The monomer–dimer gas on the square lattice with third neighbours

The infinite square lattice with third neighbours has a site at each integer (r₁,r₂). Bonds join sites that differ by (1,0), (0,1), (2,0) or (0,2). Dimers cover bonds, no two sharing a site, with activity z = 1. Bound the pressure p = lim (ln Z)/N per site.

Bounds are rounded outwards (lower ones down, upper ones up), and the gaps between them come from the printed numbers.

By Heilmann–Lieb the matching polynomial's roots are real, with squares x ≤ 4(8 − 1) = 28. So p is the mean of g(x) = ½ ln(1 + x), whose derivatives alternate in sign. By Godsil, ⟨xᵏ⟩ counts closed walks of length 2k on the tree of self-avoiding paths.

From any site, the paths of 1, 2, … steps number 8, 56, 380, 2540, 16752, and the closed walks of 2, 4, … steps 8, 8² + 8×7 = 120, 8³ + 2×8×56 + 8×7² + 380 = 2180, then 43528 and 919488.
With two rings of 3 bonds per cell, the mean first departs from that on the tree of all non-reversing paths at k = 3: 2192 − 6×2 = 2180.

For k = 0, 1, …, the moments mₖ = ⟨xᵏ⟩ begin 1, 8, 120, 2180, 43528, 919488, 20161812, 453946564. The means of (28 − x)xᵏ begin 20, 104, 1180, 17512, 299296, 5583852.

A Gauss, Radau or Lobatto rule replaces the spectrum by a few weighted nodes with the same moments up to order K, fixing none, one or both ends of x's range as nodes. The others are the roots of a polynomial that is orthogonal under the weight which vanishes at those ends. The rule integrates a Hermite interpolant of g, whose remainder has one sign, so rules with a node at 0 give lower bounds and the others upper bounds.
K = 1: Lobatto gives (5/7) g(0) + (2/7) g(28), so p ≥ 0.481.
   Gauss gives g(8), so p ≤ 1.099.
K = 2: Radau gives (7/15) g(0) + (8/15) g(15), so p ≥ 0.739.
   Radau gives (50/57) g(26/5) + (7/57) g(28) ≈ 0.800241 + 0.206764, so p ≤ 1.008.
K = 3: Lobatto gives (799/2065) g(0) + 0.5504 g(295/26) + (190/3031) g(28) ≈ 0 + 0.6917 + 0.1055, so p ≥ 0.797.
   Gauss, from the roots of 14x² − 305x + 760, gives 0.6803 g(2.870) + 0.3197 g(18.92) ≈ 0.4603 + 0.4782, so p ≤ 0.939.
K = 4: Radau, from the roots of 190x² − 5414x + 29435, gives 0.3031 g(0) + 0.4875 g(7.314) + 0.2094 g(21.18) ≈ 0 + 0.516 + 0.324, so p ≥ 0.840.
   Radau, from the roots of 799x² − 14220x + 26803, gives 0.5985 g(2.143) + 0.36654 g(15.654) + 0.03498 g(28) ≈ 0.3427 + 0.5155 + 0.0589, so p ≤ 0.918.
K = 5: Lobatto, from the roots of 26803x² − 653914x + 2906196, gives 0.2672 g(0) + 0.4555 g(5.844) + 0.2569 g(18.55) + 0.02044 g(28) ≈ 0 + 0.438 + 0.382 + 0.034, so p ≥ 0.854.
   Gauss, from the roots of 8923x³ − 313398x² + 2670756x − 3210428, gives 0.4957 g(1.433) + 0.35755 g(11.125) + 0.14678 g(22.56) ≈ 0.2204 + 0.4461 + 0.2319, so p ≤ 0.899.
K = 6: Radau, from the roots of 802607x³ − 33470732x² + 390715114x − 1106936927, gives 0.22406 g(0) + 0.39797 g(4.180) + 0.26940 g(14.07) + 0.10857 g(23.45) ≈ 0 + 0.327 + 0.365 + 0.174, so p ≥ 0.866.
   Radau, from the roots of 5436101x³ − 168720691x² + 1231833072x − 1210861241, gives 0.4490 g(1.161) + 0.3509 g(9.351) + 0.1879 g(20.53) + 0.01220 g(28) ≈ 0.173 + 0.410 + 0.288 + 0.021, so p ≤ 0.892.

Gaps are relative to the last row's midpoint, p ≈ 0.878.
K | p ≥ | p ≤ | gap/p
6 | 0.866 | 0.892 | 3.0%
7 | 0.870 | 0.886 | 1.8%
8 | 0.8741 | 0.8835 | 1.1%
9 | 0.8755 | 0.8813 | 0.66%
These rules and 9 exact moments took 1 s. The Mayer series begins 4 − 30 + 1090/3 − 5441 ≈ −5104, with growing terms. Over a range of z, K = 8 gives:
z | p ≥ | p ≤
1/4 | 0.45064 | 0.45093
1/2 | 0.6460 | 0.6482
1 | 0.8741 | 0.8835
2 | 1.125 | 1.153
4 | 1.392 | 1.451
10 | 1.757 | 1.874

The covered share of the sites is ρ = ⟨zx/(1 + zx)⟩. Its derivatives in x alternate too, and the rules without the top node are Padé approximants. These are the first few.
ρ ≤ 8z/(1 + 8z) ≤ 0.8889
ρ ≥ 8z/(1 + 15z) = 0.5000
ρ ≤ (112z + 760z²)/(14 + 305z + 760z²) ≤ 0.8082
ρ ≥ (1520z + 20512z²)/(190 + 5414z + 29435z²) ≥ 0.6287
ρ ≤ (71384z + 1436424z² + 3210428z³)/(8923 + 313398z + 2670756z² + 3210428z³) ≤ 0.7606
K = 9 gives 0.701 ≤ ρ ≤ 0.724. The Bethe approximation, which ignores rings, gives p ≈ 0.8801, and that is not excluded by the bounds. As z → ∞, the upper rule for ½⟨ln x⟩ puts the entropy of close-packed dimers at most 0.6802 per site, where the Brègman–Kahn–Lovász bound ln(8!)/16 is 0.6628.